Order of two Bloch levels at Γ in a hexagonal lattice with space group P6/mcc

A particle in the infinite continuum has H = −∇² + V, with

V = −C₁ + C₂
C₁ = cos 2z
C₂ = [cos(3x − 2y) − cos(3x − y) − cos(2x − 3y) + cos(2x + y) + cos(x − 3y) − cos(x + 2y)] cos z

The coordinates are the phases bᵢ·r of the cell's reciprocal basis, so ∇² = ∂x² + ∂x∂y + ∂y² + 1.5∂z², with energies in units of ħ²b₁²/2m. Reciprocal vectors G = (h, j, l) have integer entries, and |G|² = h² + hj + j² + 1.5l².

At Bloch vector k = (0, 0, 0), sector A is even under (x, y, z) → (x, x − y, z + π), and odd under (y, x, z + π) and (y, −x + y, −z). Sector B is even under (x, y, −z) and (y, x, z + π), and odd under (−y, −x, z + π). Bound their lowest levels, E_A and E_B, and Δ = E_B − E_A.

Bounds are rounded outwards (lower ones down, upper ones up), and each term in a sum's upper bound is rounded up. Percentages and bounds on Δ come from the printed numbers.

Term by term V ≥ −(1×1 + 1×6) = −7, and subdividing the cell proves V ≥ v = −4.87.

Sector A has symmetrized waves of kinetic energy 1, 4, 4.5, …, of which six are needed.

function | kinetic energy t | mean square
f₁ = sin x − sin y − sin(x − y) | 1 | 3/2
f₂ = [sin(2x − y) − sin(x − 2y) − sin(x + y)] cos z | 4.5 | 3/4
f₃ = [sin x − sin y − sin(x − y)] cos 2z | 7 | 3/4
f₄ = [sin(3x − 2y) + sin(3x − y) − sin(2x − 3y) − sin(2x + y) − sin(x − 3y) − sin(x + 2y)] cos z | 8.5 | 3/2
f₅ = [sin(4x − 2y) − sin(2x − 4y) − sin(2x + 2y)] cos z | 13.5 | 3/4
f₆ = [sin(4x − 3y) + sin(4x − y) − sin(3x − 4y) − sin(3x + y) − sin(x − 4y) − sin(x + 3y)] cos z | 14.5 | 3/2

C₁f₁ = f₃
C₂f₁ = f₂ − (1/2) f₄ + f₅ − (1/2) f₆
Vf₁ = f₂ − f₃ − 0.5 f₄ + f₅ − 0.5 f₆

So f₁ has energy θ = 1, and squared couplings (after normalization) w₂ = 1²/2 = 0.5, w₃ = 1²/2 = 0.5, w₄ = 0.5² = 0.25, w₅ = 1²/2 = 0.5 and w₆ = 0.5² = 0.25. W = V − v is nonnegative with mean 4.87 in f₁, so Cauchy–Schwarz gives W ≥ |Wf₁⟩⟨Wf₁|/⟨f₁, Wf₁⟩ (Aronszajn). This rank-one term lifts the lowest level of −∇² + v from −3.87 to at least E, for any E between that and the next level, −0.87, at which Σ w/(t + v − E) ≤ 4.87²/(E + 3.87) − 4.87. At E = −0.88 the left side is 0.5/0.51 + 0.5/3.01 + 0.25/4.51 + 0.5/9.51 + 0.25/10.51 ≤ 0.981 + 0.167 + 0.056 + 0.053 + 0.024 = 1.281 and the right is at least 3.062, so E_A ≥ −0.88. V averages −0.5 in f₂, so f₁ + u f₂ has energy (1 + u + 2 u²)/(1 + 0.5 u²), and u = −0.32 gives E_A ≤ 0.85.

Sector B starts at t = 1, 2.5, 2.5, …, of which twelve are needed.

function | t | mean square
g₁ = sin x + sin y | 1 | 1
g₂ = sin(2x − y) cos z + sin(x − 2y) cos z | 4.5 | 1/2
g₃ = sin 2x cos z − sin 2y cos z | 5.5 | 1/2
g₄ = sin(2x − 2y) cos z | 5.5 | 1/4
g₅ = sin x cos 2z + sin y cos 2z | 7 | 1/2
g₆ = sin(3x − y) cos z + sin(x − 3y) cos z | 8.5 | 1/2
g₇ = sin(3x − 2y) cos z + sin(2x − 3y) cos z | 8.5 | 1/2
g₈ = sin 3x cos z − sin 3y cos z | 10.5 | 1/2
g₉ = sin(3x − 3y) cos z | 10.5 | 1/4
g₁₀ = sin(4x − 2y) cos z + sin(2x − 4y) cos z | 13.5 | 1/2
g₁₁ = sin(4x − y) cos z + sin(x − 4y) cos z | 14.5 | 1/2
g₁₂ = sin(3x + y) cos z − sin(x + 3y) cos z | 14.5 | 1/2

C₁g₁ = g₅
C₂g₁ = (1/2) g₂ − (1/2) g₃ − g₄ + (1/2) g₆ + (1/2) g₇ − (1/2) g₈ − g₉ + (1/2) g₁₀ − (1/2) g₁₁ + (1/2) g₁₂
Vg₁ = 0.5 g₂ − 0.5 g₃ − g₄ − g₅ + 0.5 g₆ + 0.5 g₇ − 0.5 g₈ − g₉ + 0.5 g₁₀ − 0.5 g₁₁ + 0.5 g₁₂

Here θ = 1, and w₂ = 0.5²/2 = 0.125, w₃ = 0.5²/2 = 0.125, w₄ = 1²/4 = 0.25, w₅ = 1²/2 = 0.5, w₆ = 0.5²/2 = 0.125, w₇ = 0.5²/2 = 0.125, w₈ = 0.5²/2 = 0.125, w₉ = 1²/4 = 0.25, w₁₀ = 0.5²/2 = 0.125, w₁₁ = 0.5²/2 = 0.125 and w₁₂ = 0.5²/2 = 0.125. Now W has mean 4.87, and E = −2.38 lies between −3.87 and −2.37. The sum is 0.125/2.01 + 0.375/3.01 + 0.5/4.51 + 0.25/6.01 + 0.375/8.01 + 0.125/11.01 + 0.25/12.01 ≤ 0.063 + 0.125 + 0.111 + 0.042 + 0.047 + 0.012 + 0.021 = 0.421, against 4.87²/1.49 − 4.87 ≥ 11.047, so E_B ≥ −2.38. V averages 0 in g₅, so g₁ + u g₅ has energy (1 − u + 3.5 u²)/(1 + 0.5 u²), and u = 0.16 gives E_B ≤ 0.92.

So far −3.23 ≤ Δ ≤ 1.8, which leaves the order open. Now let P project on a sector's n functions of least kinetic energy, listed above or not. Ritz's upper bound ignores the rest. Schur's lower bound keeps the couplings to them, but lowers V to −4.87 among them. Aronszajn's lowers W = V + 4.87 ≥ 0 to WP(PWP)⁻¹PW, and also bounds the second level, which Temple's inequality needs.

sector | n | Ritz (upper) | Schur | Aronszajn | Temple | (upper − best lower)/splitting | time
A | 1 | 1.00 | −0.88 | −0.88 | no bound | 1.1×10⁴% | 4 ms
A | 3 | 0.84 | 0.29 | 0.35 | −0.60 | 2762% | 5 ms
A | 7 | 0.69 | 0.55 | 0.56 | 0.21 | 733% | 5 ms
A | 17 | 0.6060 | 0.6007 | 0.6010 | 0.5685 | 28% | 7 ms
A | 38 | 0.60191 | 0.60169 | 0.60169 | 0.59907 | 1.2% | 11 ms
A | 84 | 0.60171453 | 0.60171394 | 0.60171394 | 0.60170102 | 0.0033% | 21 ms
A | 190 | 0.60171399 | 0.60171398 | 0.60171397 | 0.60171397 | 5.6×10⁻⁵% | 67 ms
B | 1 | 1.00 | −2.38 | −2.38 | no bound | 1.9×10⁴% | 4 ms
B | 3 | 1.00 | −2.01 | −1.89 | no bound | 1.6×10⁴% | 4 ms
B | 7 | 0.96 | −0.14 | 0.02 | no bound | 5299% | 4 ms
B | 16 | 0.72 | 0.55 | 0.56 | −1.63 | 902% | 6 ms
B | 36 | 0.629 | 0.616 | 0.617 | 0.373 | 68% | 10 ms
B | 84 | 0.62003 | 0.61936 | 0.61937 | 0.59477 | 3.7% | 24 ms
B | 188 | 0.6194600 | 0.6194521 | 0.6194523 | 0.6189378 | 0.043% | 91 ms
B | 317 | 0.61945288 | 0.61945281 | 0.61945281 | 0.61944692 | 0.00039% | 0.3 s

Hence 0.01773882 ≤ Δ ≤ 0.01773890, and A is lower. Among all the levels at this k (uncertified), E_A is band 4.

First-order perturbation theory gives Δ = 0, missing the splitting. Second order gives 1 − 0.5/3.5 − 0.5/6 − 0.25/7.5 − 0.5/12.5 − 0.25/13.5 ≈ 0.68196 for A, which is provably too high, by about 452% of |Δ|. For B it gives 1 − 0.125/3.5 − 0.375/4.5 − 0.5/6 − 0.25/7.5 − 0.375/9.5 − 0.125/12.5 − 0.25/13.5 ≈ 0.69629, which is provably too high, by about 433% of |Δ|.

Against E_A ≈ 0.6017, at n = 7 the Ritz value, 0.6883, is 0.0866 too high and the Schur bound, 0.5593, is 0.0424 too low. The omitted part of the state has mean kinetic energy 14 and mean potential −0.9 (uncertified), where the bound assumes −4.87. Giving every omitted function the least of their kinetic energies, 10, makes the Schur bound 0.4453, which multiplies its error by 3.7. Using the floor −7 instead makes the Schur bound 0.5126, which multiplies its error by 2.1.